Temple and Lehmann bounds for a harmonic trap with a Gaussian dimple in the s wave

In the continuum in three dimensions, H = −½∇² + V(r) (ħ = 1, unit mass), with V(r) = r²/2 − 5e^(−2r²). Bound the lowest level E with ℓ = 0, using N-term polynomials in r times r e^(−1.75r) or in r² times r e^(−1.25r²) as reduced radial functions. Errors are relative to the kinetic energy.

Bounds are rounded outwards (lower ones down, upper ones up), and Temple's parameter ρ is rounded down. Errors and the gap come from the printed numbers.

Temple's bound, E ≥ ⟨H⟩ − σ²/(ρ − ⟨H⟩) with σ² = ⟨H²⟩ − ⟨H⟩², follows from (H − E)(H − ρ) ≥ 0. It needs a ρ above ⟨H⟩ and no higher than the rest of this sector's spectrum. Interval arithmetic shows V ≥ 3.512 − 3.69/r. That Coulomb potential, a constant plus ½[−b/r] with b = 7.38, adds ½[−b²/(2n + 2)²] to that constant for n nodes. It therefore has its second level at 3.512 + ½[−(7.38/4)²] ≈ 1.810, so take ρ = 1.8. For reference, node counting gives 0.03559793 < E < 0.03559794, with a kinetic energy near 1.65. The tables give the N-term Ritz upper bound, that state's variance and Temple bound, and Lehmann's lower bound. Brackets give errors from the middle of the node count's interval.

For u = r e^(−1.75r), Hu/u = 1.75/r − 1.53125 + 0.5r² − 5e^(−2r²). ⟨1/r⟩ = 7/4 = 1.75, ⟨r²⟩ = 48/49 ≈ 0.9795918 and ⟨e^(−2r²)⟩ ≈ 0.3650991, so ⟨H⟩ ≈ 0.195550. The square is 3.0625/r² − 5.359375/r + 2.3447265625 + 1.75r − 1.53125r² + 0.25r⁴ − 17.5e^(−2r²)/r + 15.3125e^(−2r²) − 5r²e^(−2r²) + 25e^(−4r²), so ⟨H²⟩ ≈ 18.7578 − 9.3789 + 2.3447 + 1.5000 − 1.5000 + 0.5998 − 17.5820 + 5.5906 − 0.5690 + 5.5795 ≈ 5.3425 and σ² ≈ 5.3043. Temple subtracts 5.3043/1.6044 ≈ 3.306.
With u normalized and ru added, the matrices of 1, H and H² are S ≈ [[1, 0.857143], [0.857143, 0.979592]], H ≈ [[0.19555, 0.222807], [0.222807, 1.13048]] and G ≈ [[5.3425, −2.07995], [−2.07995, 5.03884]]. From the unrounded entries, Ritz's equation is λ² − 3.83867λ + 0.699976 ≈ 0. Lehmann's bound, the best Temple bound in the span, is the root below ρ of det(G − ρH − λ(H − ρS)), here λ² − 19.9761λ − 12.1497 ≈ 0.
N | Ritz | its σ² | its Temple bound | Lehmann
1 | 0.20 (10%) | 5.30 | −3.12 (191%) | −3.12 (191%)
2 | 0.192 (9.5%) | 6.22 | −3.68 (225%) | −0.60 (39%)
3 | 0.096 (3.7%) | 1.71 | −0.91 (57%) | −0.12 (9.4%)
4 | 0.0472 (0.70%) | 0.1932 | −0.064 (6.0%) | −0.015 (3.1%)
6 | 0.03660 (0.061%) | 0.198 | −0.08 (7.0%) | 0.002 (2.0%)
8 | 0.03646 (0.052%) | 0.143 | −0.045 (4.9%) | 0.018 (1.1%)
At N = 8 (1.9 s), the Ritz state's innermost 1% of probability carries 85% of σ², and its outermost 1% carries 1%.

For u = r e^(−1.25r²), Hu/u = 3.75 − 2.625r² − 5e^(−2r²). ⟨r²⟩ = 3/5 = 0.6 and ⟨e^(−2r²)⟩ = 5√5/27 ≈ 0.4140867, so ⟨H⟩ ≈ 0.104567. The square is 14.0625 − 19.6875r² + 6.890625r⁴ − 37.5e^(−2r²) + 26.25r²e^(−2r²) + 25e^(−4r²), so ⟨H²⟩ ≈ 14.062500 − 11.812500 + 4.134375 − 15.528250 + 3.623258 + 5.963208 ≈ 0.44259 and σ² ≈ 0.43166. Temple subtracts 0.43166/1.6954 ≈ 0.2546.
Adding r²u gives S ≈ [[1, 0.6], [0.6, 0.6]], H ≈ [[0.104567, −0.0151444], [−0.0151444, 0.861586]] and G ≈ [[0.442592, 0.236666], [0.236666, 4.24464]]. From the unrounded entries, Ritz's equation is λ² − 3.92708λ + 0.374433 ≈ 0. Lehmann's is λ² − 4.87870λ − 0.742508 ≈ 0.
N | Ritz | its σ² | its Temple bound | Lehmann
1 | 0.1046 (4.2%) | 0.432 | −0.16 (12%) | −0.16 (12%)
2 | 0.098 (3.8%) | 0.458 | −0.18 (13%) | −0.15 (11%)
3 | 0.0383 (0.16%) | 0.0335 | 0.019 (1.0%) | 0.019 (1.0%)
4 | 0.0383 (0.16%) | 0.0363 | 0.017 (1.1%) | 0.021 (0.88%)
6 | 0.03574 (0.0086%) | 0.00302 | 0.0340 (0.097%) | 0.0343 (0.079%)
8 | 0.0356071 (0.00056%) | 0.000290 | 0.03544 (0.0096%) | 0.03546 (0.0084%)
At N = 8 (60 ms), the Ritz state's innermost 1% of probability carries 9% of σ², and its outermost 1% carries 23%. The node count's ρ = 2.81 would take Lehmann's bound to 0.035534 (0.0039%).

With ρ = 1.8, the tables give at best 0.03546 ≤ E ≤ 0.0356071, a gap of 0.0089%.